Bottom of the lowest band, from local energies, in a simple cubic lattice with space group Pm3̄m

A particle in the infinite continuum has H = −∇² + V, where

V = −0.3 C₁ + 0.4 C₂
C₁ = cos x + cos y + cos z
C₂ = cos x cos y cos z

Lengths are in units of a/2π and energies of (2πħ/a)²/2m, for a cube of side a. Reciprocal vectors G = (h, j, l) have integer entries, and |G|² = h² + j² + l². Bound the least energy E₀, which is measured from V's mean. “+ cyclic” adds the two images, under x → y → z → x, of all the terms before it in its sum.

Bounds are rounded outwards (lower ones down, upper ones up). Percentages come from the printed numbers.

Term by term V ≥ −(0.3×3 + 0.4×1) = −1.3, and subdividing the cell proves V ≥ v = −0.701. To improve on E₀ ≥ −0.701, write H = (∇ + ∇S)†·(∇ + ∇S) + ε, with S real and periodic. Here ε = V + ∇²S − |∇S|² is the local energy of exp(−S). The first term is nonnegative and annihilates exp(−S), so min ε ≤ E₀ ≤ max ε (Barta).

Build S from C₁ and C₂. Each symmetrized wave C below has −∇²C = tC, so its coefficient in ∇Cᵢ·∇Cⱼ is that in CᵢCⱼ times (tᵢ + tⱼ − t)/2.

wave | t | size at most
C₁ | 1 | 3
C₂ | 3 | 1
C₃ = cos(x + y) + cos(x − y) + cyclic | 2 | 6
C₄ = cos 2x + cos 2y + cos 2z | 4 | 3
C₅ = cos 2x cos y cos z + cyclic | 6 | 3
C₆ = cos(2x + 2y) + cos(2x − 2y) + cyclic | 8 | 6
C₇ = cos 2x cos 2y cos 2z | 12 | 1

C₁² = 3/2 + C₃ + (1/2) C₄, so |∇C₁|² = 3/2 − (1/2) C₄
C₁C₂ = (1/4) C₃ + (1/2) C₅, so ∇C₁·∇C₂ = (1/4) C₃ − (1/2) C₅
C₂² = 1/8 + (1/8) C₄ + (1/16) C₆ + (1/8) C₇, so |∇C₂|² = 3/8 + (1/8) C₄ − (1/16) C₆ − (3/8) C₇

For S = s₁C₁ + s₂C₂, ε has mean −1.5 s₁² − 0.375 s₂², and its terms include C₁ times −0.3 − s₁ and C₂ times 0.4 − 3 s₂.

The coefficients −0.3 and 2/15 would make ∇²S cancel V. Tuned for a term-by-term estimate, S = −0.3 C₁ + 0.13 C₂ gives
ε = −0.1413375 + 0.01 C₂ + 0.0195 C₃ + 0.0428875 C₄ − 0.039 C₅ + 0.00105625 C₆ + 0.0063375 C₇.
The waves add up to at most 0.3854 in size, so E₀ ≥ −0.527.

Tuned for the true minimum, S = −0.23 C₁ + 0.095 C₂ gives
ε = −0.082734375 − 0.07 C₁ + 0.115 C₂ + 0.010925 C₃ + 0.025321875 C₄ − 0.02185 C₅ + 0.0005640625 C₆ + 0.003384375 C₇.
At (0, 0, π), ε ≈ −0.185, and subdivision proves −0.195 ≤ ε ≤ 0.19 everywhere.

Since min ε is concave in S, it can be maximized numerically, and then proved by subdivision. The listed waves join S in order of their terms' sizes in the last ε above. The shortfall is measured from the upper end of −0.12984 ≤ E₀ ≤ −0.12983, which Ritz's method and a Schur complement give in 907 fully symmetric functions (the ground state is positive, so it has that symmetry).

waves in S | rounded coefficients of C₁, C₂ | E₀ ≥ | relative shortfall | time
C₁ and C₂ | −0.23, 0.094 | −0.1939 | 49% | 0.1 s
+ C₃, C₄ | −0.27, 0.11 | −0.1580 | 22% | 1.0 s
+ C₅, C₆, C₇ | −0.28, 0.12 | −0.1396 | 7.5% | 4.7 s
+ 7 more from the previous row's ε | −0.28, 0.13 | −0.1313 | 1.1% | 0.7 s

Add one wave to C₁ and C₂ and optimize again. C₄ with a rounded coefficient of 0.0031 gives E₀ ≥ −0.1639 (removing 47% of the shortfall), C₅ with 0.0036 gives −0.1891 (7.5%), C₆ with −0.00041 gives −0.1819 (19%) and C₇ with 0.0011 gives −0.1882 (8.9%). C₃ removes little or nothing.

Second-order perturbation theory gives −0.3²×(3/2)/1 − 0.4²×(1/8)/3 ≈ −0.1417, which is provably too low, by about 9.1% of |E₀|.